Necessary and sufficient conditions for the well 1/(1 + r)¹⁰ to bind

In the continuum in three dimensions, H = −∇² − g v(r) (ħ = 1, mass ½), with v(r) = 1/(1 + r)¹⁰. For angular momenta ℓ = 0, 1, 2, 3, 4, 5 and 8, bound the coupling at which the first bound state appears.

Bounds and their coefficients are rounded outwards (lower bounds down, sufficient couplings up). The table of lower bounds and the errors come from the printed numbers.

With t = ln r and λ = ℓ + ½, a sector binds exactly when some w(t), which stands for √r times the radial function, has ∫(w′² + λ²w²) dt < g∫q w² dt, where q = r²v. Hölder's inequality and the sharp Sobolev inequality on the line then require g^p I(p) ≥ C(2λ)^(2p−1), with I(p) = ∫q^p dt and C = p^p Γ(p)²/((p − 1)^(p−1) Γ(2p)) (Glaser–Martin–Grosse–Thirring). p = 1 is Bargmann's condition. Below, y = 1 + r.

I(1) = ∫₁^∞ [1/y⁹ − 1/y¹⁰] dy = 1/8 − 1/9 = 1/72 ≈ 0.0138889, so g ≥ 144λ
I(5/4) = ∫ r^(3/2)/(1 + r)^(25/2) dr = 131072/37182145 ≈ 0.00352513, so g ≥ 236.38λ^(6/5)
I(3/2) = ∫ r²/(1 + r)¹⁵ dr = 1/1092 ≈ 0.000915751, so g ≥ 270.80λ^(4/3)
I(2) = ∫₁^∞ [1/y¹⁷ − 3/y¹⁸ + 3/y¹⁹ − 1/y²⁰] dy = 1/16 − 3/17 + 1/6 − 1/19 = 1/15504 ≈ 0.0000644995, so g ≥ 287.55λ^(3/2)
I(3) = ∫₁^∞ [1/y²⁵ − 5/y²⁶ + 10/y²⁷ − 10/y²⁸ + 5/y²⁹ − 1/y³⁰] dy = 1/24 − 1/5 + 5/13 − 10/27 + 5/28 − 1/29 = 1/2850120 ≈ 3.50862×10⁻⁷, so g ≥ 273.77λ^(5/3)
I(4) = ∫₁^∞ [1/y³³ − 7/y³⁴ + 21/y³⁵ − 35/y³⁶ + 35/y³⁷ − 21/y³⁸ + 7/y³⁹ − 1/y⁴⁰] dy = 1/32 − 7/33 + 21/34 − 1 + 35/36 − 21/37 + 7/38 − 1/39 = 1/492189984 ≈ 2.03174×10⁻⁹, so g ≥ 255.57λ^(7/4)
I(6) = ∫₁^∞ [1/y⁴⁹ − 11/y⁵⁰ + 55/y⁵¹ − 165/y⁵² + 330/y⁵³ − 462/y⁵⁴ + 462/y⁵⁵ − 330/y⁵⁶ + 165/y⁵⁷ − 55/y⁵⁸ + 11/y⁵⁹ − 1/y⁶⁰] dy = 1/48 − 11/49 + 11/10 − 55/17 + 165/26 − 462/53 + 77/9 − 6 + 165/56 − 55/57 + 11/58 − 1/59 = 1/13433844911760 ≈ 7.44389×10⁻¹⁴, so g ≥ 230.03λ^(11/6)
p → ∞ is Hardy's bound. q peaks at r ≈ 0.250, where dq/dr = −2r(4r − 1)/(1 + r)¹¹ vanishes, and q ≤ 0.0067109 gives g ≥ 149.01λ².

The resulting lower bounds on g are:
ℓ | p = 1 | 5/4 | 3/2 | 2 | 3 | 4 | 6 | ∞
0 | 72.0 | 102.8 | 107.46 | 101.6 | 86.2 | 75.9 | 64.5 | 37.2
1 | 216 | 384 | 464 | 528 | 538.1 | 519 | 483 | 335
2 | 360 | 709 | 918 | 1136 | 1260 | 1270.2 | 1234 | 931
3 | 504 | 1062 | 1439 | 1882 | 2208 | 2288 | 2286 | 1825
4 | 648 | 1437 | 2011 | 2744 | 3357 | 3553 | 3625.2 | 3017
5 | 792 | 1828 | 2629 | 3709 | 4691 | 5048 | 5237 | 4507
8 | 1224 | 3082 | 4697 | 7125 | 9692 | 10814 | 11633 | 10765

As v never rises, the s wave also needs √g ∫√v dr ≥ π/2 (Calogero–Cohn), and ∫√v dr = 1/4 = 0.25 gives g ≥ 39. Martin's s-wave condition is g² ∫v dr ∫r²v dr ≥ 1. Here ∫v dr = 1/9 ≈ 0.111111 and ∫r²v dr = 1/7 − 1/4 + 1/9 = 1/252 ≈ 0.00396825, so g ≥ 47.

Any trial w gives a sufficient coupling, the left side's integral over the right's. Calogero's has a kink at r = R, and the Sobolev optimizers are smooth.
ℓ = 0: √min(r/R, R/r) with R = 0.23 gives 1/0.0079003, or 127. √sech(ln(r/0.22)) gives (3π/8)/0.0109272, or 107.814.
ℓ = 1: min(r/R, R/r)^(3/2) with R = 0.24 gives 3/0.0039271, or 764. sech²(3 ln(r/0.23)/4) gives (24/5)/0.00880273, or 545.3.
ℓ = 2: min(r/R, R/r)^(5/2) with R = 0.25 gives 5/0.0025384, or 1970. sech³(5 ln(r/0.24)/6) gives (64/7)/0.00717137, or 1275.0.
ℓ = 3: min(r/R, R/r)^(7/2) with R = 0.25 gives 7/0.0018601, or 3764. sech³(7 ln(r/0.24)/6) gives (64/5)/0.00554161, or 2309.8.
ℓ = 4: min(r/R, R/r)^(9/2) with R = 0.25 gives 9/0.00146345, or 6150. sech⁵(9 ln(r/0.24)/10) gives (1536/77)/0.00549885, or 3627.68.
ℓ = 5: min(r/R, R/r)^(11/2) with R = 0.25 gives 11/0.0012046, or 9132. sech⁵(11 ln(r/0.24)/10) gives (512/21)/0.00463392, or 5262.
ℓ = 8: min(r/R, R/r)^(17/2) with R = 0.24 gives 17/0.00078429, or 21676. sech⁸(17 ln(r/0.25)/16) gives (32768/715)/0.00384364, or 11924.

A validated node count gives the true thresholds, and relative errors are measured from the middle of its interval. The table has them for the better upper bound and for the best finite p above. Its last columns share out the latter's loss, unless that is negligible, between the two inequalities, in the true state (uncertified).
ℓ | between | upper bound's error | p | its error | Hölder's share | Sobolev's
0 | 107.7544 and 107.7545 | 0.055% | 3/2 | 0.27% | 85% | 15%
1 | 542.35 and 542.36 | 0.54% | 3 | 0.78% | 62% | 38%
2 | 1273.01 and 1273.02 | 0.16% | 4 | 0.22% | 63% | 37%
3 | 2301.04 and 2301.05 | 0.38% | 4 | 0.57% | 57% | 43%
4 | 3626.832 and 3626.833 | 0.023% | 6 | 0.045% | 70% | 30%
5 | 5250.5 and 5250.6 | 0.22% | 6 | 0.26% | 55% | 45%
8 | 11909.2 and 11909.3 | 0.12% | 6 | 2.3% | 53% | 47%